Anticommuting sets for a cluster–Ising model on an infinite decorated chain of three sites per cell

Each site has a spin ½ with Pauli matrices X, Y, Z, and a string is a product of these. H is the sum of h over all shifts of the site numbers by multiples of 3. Enclose the ground-state energy per cell, e₀, for
  (a) h = −2X₁Z₃ − 2Z₂X₅Z₆Z₈ − 3Z₃Z₄Z₅X₆Z₉ − 3Y₁Y₃ + 3Y₂Y₃ + Y₂Y₅ + Y₃Y₆
  (b) h = −2X₁Z₃ − 3Z₂X₅Z₆Z₈ − 2Z₃Z₄Z₅X₆Z₉ − 2Z₁Z₃ − 2Z₂Z₃ − 2Z₂Z₅ − 2Z₃Z₆

Bounds are rounded outwards (lower ones down, upper ones up). Percentages come from the rounded numbers as printed.

(a) Giving each term its own lowest eigenvalue, e₀ ≥ −15. After averaging the state over shifts, a string and its shifts have the same mean. These terms anticommute:
  X₁Z₃ with Y₂Y₃, Y₃Y₆
  Z₂X₅Z₆Z₈ with Y₂Y₃, Y₃Y₆, Y₄Y₆, Y₆Y₉, Y₈Y₉, Y₈Y₁₁
  Z₃Z₄Z₅X₆Z₉ with Y₁Y₃, Y₂Y₃, Y₂Y₅, Y₅Y₈, Y₇Y₉, Y₈Y₉, Y₉Y₁₂
  Y₂Y₅ with Z₅X₈Z₉Z₁₁
  Y₃Y₆ with X₄Z₆, Z₆Z₇Z₈X₉Z₁₂
A sum Σ aP of mutually anticommuting strings squares to Σ a², so it is at least −√(Σ a²). Splitting the terms into such groups,
  −2X₁Z₃ + 3Y₂Y₃ ≥ −√(4 + 9) = −√13
  −3Y₁Y₃ − 3Z₃Z₄Z₅X₆Z₉ ≥ −√(9 + 9) = −3√2
  Y₃Y₆ − 2Z₂X₅Z₆Z₈ ≥ −√(1 + 4) = −√5
  Y₂Y₅ ≥ −1
and e₀ ≥ −1 − 3√2 − √5 − √13 ≥ −11.0843.

Putting a = ⟨P⟩ gives Σ⟨P⟩² ≤ 1 on any such set. These inequalities can be added with weights, even where the sets overlap. The weighted sets
  7 × {X₁Z₃, Y₂Y₃}
  2 × {Z₂X₅Z₆Z₈, Y₂Y₃}
  3 × {Z₂X₅Z₆Z₈, Y₃Y₆}
  2 × {Z₂X₅Z₆Z₈, Y₄Y₆}
  7 × {Z₃Z₄Z₅X₆Z₉, Y₁Y₃}
  3 × {Z₃Z₄Z₅X₆Z₉, Y₂Y₅}
add up to 7⟨X₁Z₃⟩² + 7⟨Z₂X₅Z₆Z₈⟩² + 10⟨Z₃Z₄Z₅X₆Z₉⟩² + 9⟨Y₁Y₃⟩² + 9⟨Y₂Y₃⟩² + 3⟨Y₂Y₅⟩² + 3⟨Y₃Y₆⟩² ≤ 24. By Cauchy–Schwarz, with each squared coupling divided by its coefficient in that sum,
  ⟨h⟩² ≤ 24·(4/7 + 4/7 + 9/10 + 9/9 + 9/9 + 1/3 + 1/3) = 3956/35,
so e₀ ≥ −10.6315.

For an upper bound, take these blocks side by side (unnormalized, with Z = 1 on ↑), repeated every six sites:
  3|↑↑⟩ + (1 − 3i)|↑↓⟩ + (1 − 3i)|↓↑⟩ − 3|↓↓⟩ on sites 1 and 3, with ⟨Y₃⟩ = −18/19, ⟨Z₃⟩ = 0, ⟨X₁Z₃⟩ = ⟨Z₁X₃⟩ = 6/19, ⟨Y₁Y₃⟩ = 1
  |↑⟩ + i|↓⟩ on site 2, with ⟨X₂⟩ = ⟨Z₂⟩ = 0, ⟨Y₂⟩ = 1
  |↑⟩ + i|↓⟩ on site 4, with ⟨X₄⟩ = ⟨Z₄⟩ = 0, ⟨Y₄⟩ = 1
  |↑↑⟩ + i|↑↓⟩ − i|↓↑⟩ + |↓↓⟩ on sites 5 and 6, with ⟨Y₅⟩ = ⟨Y₅Y₆⟩ = −1, ⟨Z₅⟩ = ⟨Z₆⟩ = ⟨X₅Z₆⟩ = ⟨Z₅X₆⟩ = 0, ⟨Y₆⟩ = 1
A term's mean is the product of its parts' means in the blocks. The terms of h and of its shift by 3 give e₀ ≤ [−2·(6/19) − 3 + 3·(−18/19) − 1 − 18/19 − 3 + 3·(−1) − 1 − 18/19]/2 = −311/38 ≤ −8.1842.

Hence −10.6315 ≤ e₀ ≤ −8.1842, a gap of 30% of the trial energy's depth below the spectrum's mean (at 0). A ring of 12 sites gives −8.928 (uncertified).

(b) Term by term, e₀ ≥ −15. These terms anticommute:
  X₁Z₃ with Z₁Z₃
  Z₂X₅Z₆Z₈ with Z₂Z₅, Z₅Z₆, Z₅Z₈
  Z₃Z₄Z₅X₆Z₉ with Z₃Z₆, Z₄Z₆, Z₅Z₆, Z₆Z₉
Grouping the terms,
  −2X₁Z₃ − 2Z₁Z₃ ≥ −√(4 + 4) = −2√2
  −2Z₂Z₅ − 3Z₂X₅Z₆Z₈ ≥ −√(4 + 9) = −√13
  −2Z₃Z₆ − 2Z₃Z₄Z₅X₆Z₉ ≥ −√(4 + 4) = −2√2
  −2Z₂Z₃ ≥ −2
and e₀ ≥ −2 − 4√2 − √13 ≥ −11.2625.

The weighted sets
  4 × {X₁Z₃, Z₁Z₃}
  4 × {Z₂X₅Z₆Z₈, Z₂Z₅}
  3 × {Z₂X₅Z₆Z₈, Z₅Z₆}
  4 × {Z₃Z₄Z₅X₆Z₉, Z₃Z₆}
  1 × {Z₃Z₄Z₅X₆Z₉, Z₅Z₆}
add up to 4⟨X₁Z₃⟩² + 7⟨Z₂X₅Z₆Z₈⟩² + 5⟨Z₃Z₄Z₅X₆Z₉⟩² + 4⟨Z₁Z₃⟩² + 4⟨Z₂Z₃⟩² + 4⟨Z₂Z₅⟩² + 4⟨Z₃Z₆⟩² ≤ 16. By Cauchy–Schwarz,
  ⟨h⟩² ≤ 16·(4/4 + 9/7 + 4/5 + 4/4 + 4/4 + 4/4 + 4/4) = 3968/35,
so e₀ ≥ −10.6477.

For an upper bound, take these blocks side by side, repeated every six sites:
  3|↑↓⟩ − |↓↑⟩ − 7|↓↓⟩ on sites 1 and 3, with ⟨Z₃⟩ = −57/59, ⟨X₁Z₃⟩ = 42/59, ⟨Z₁X₃⟩ = −14/59, ⟨Z₁Z₃⟩ = 39/59
  3|↑↓⟩ − |↓↑⟩ − 7|↓↓⟩ on sites 4 and 6, with ⟨Z₆⟩ = −57/59, ⟨X₄Z₆⟩ = 42/59, ⟨Z₄X₆⟩ = −14/59, ⟨Z₄Z₆⟩ = 39/59
  |↑↓⟩ + |↓↑⟩ − 6|↓↓⟩ on sites 5 and 8, with ⟨Z₅⟩ = ⟨Z₈⟩ = −18/19, ⟨X₅Z₈⟩ = ⟨Z₅X₈⟩ = 6/19, ⟨Z₅Z₈⟩ = 17/19
The terms of h and of its shift by 3 give e₀ ≤ [−2·(42/59) − 3·(−18/19)·(6/19)·(−57/59) − 2·(−57/59)·(−14/59)·(−18/19)·(−57/59) − 2·(39/59) − 2·(−18/19)·(−57/59) − 2·(−18/19)·(−18/19) − 2·(−57/59)·(−57/59) − 2·(42/59) − 3·(6/19)·(−57/59)·(−18/19) − 2·(−57/59)·(−14/59)·(−18/19)·(−57/59) − 2·(39/59) − 2·(−18/19)·(−57/59) − 2·(17/19) − 2·(−57/59)·(−57/59)]/2 ≤ −9.5219.

Hence −10.6477 ≤ e₀ ≤ −9.5219, a gap of 12% of the trial energy's depth below the spectrum's mean (at 0). A ring of 12 sites gives −9.874.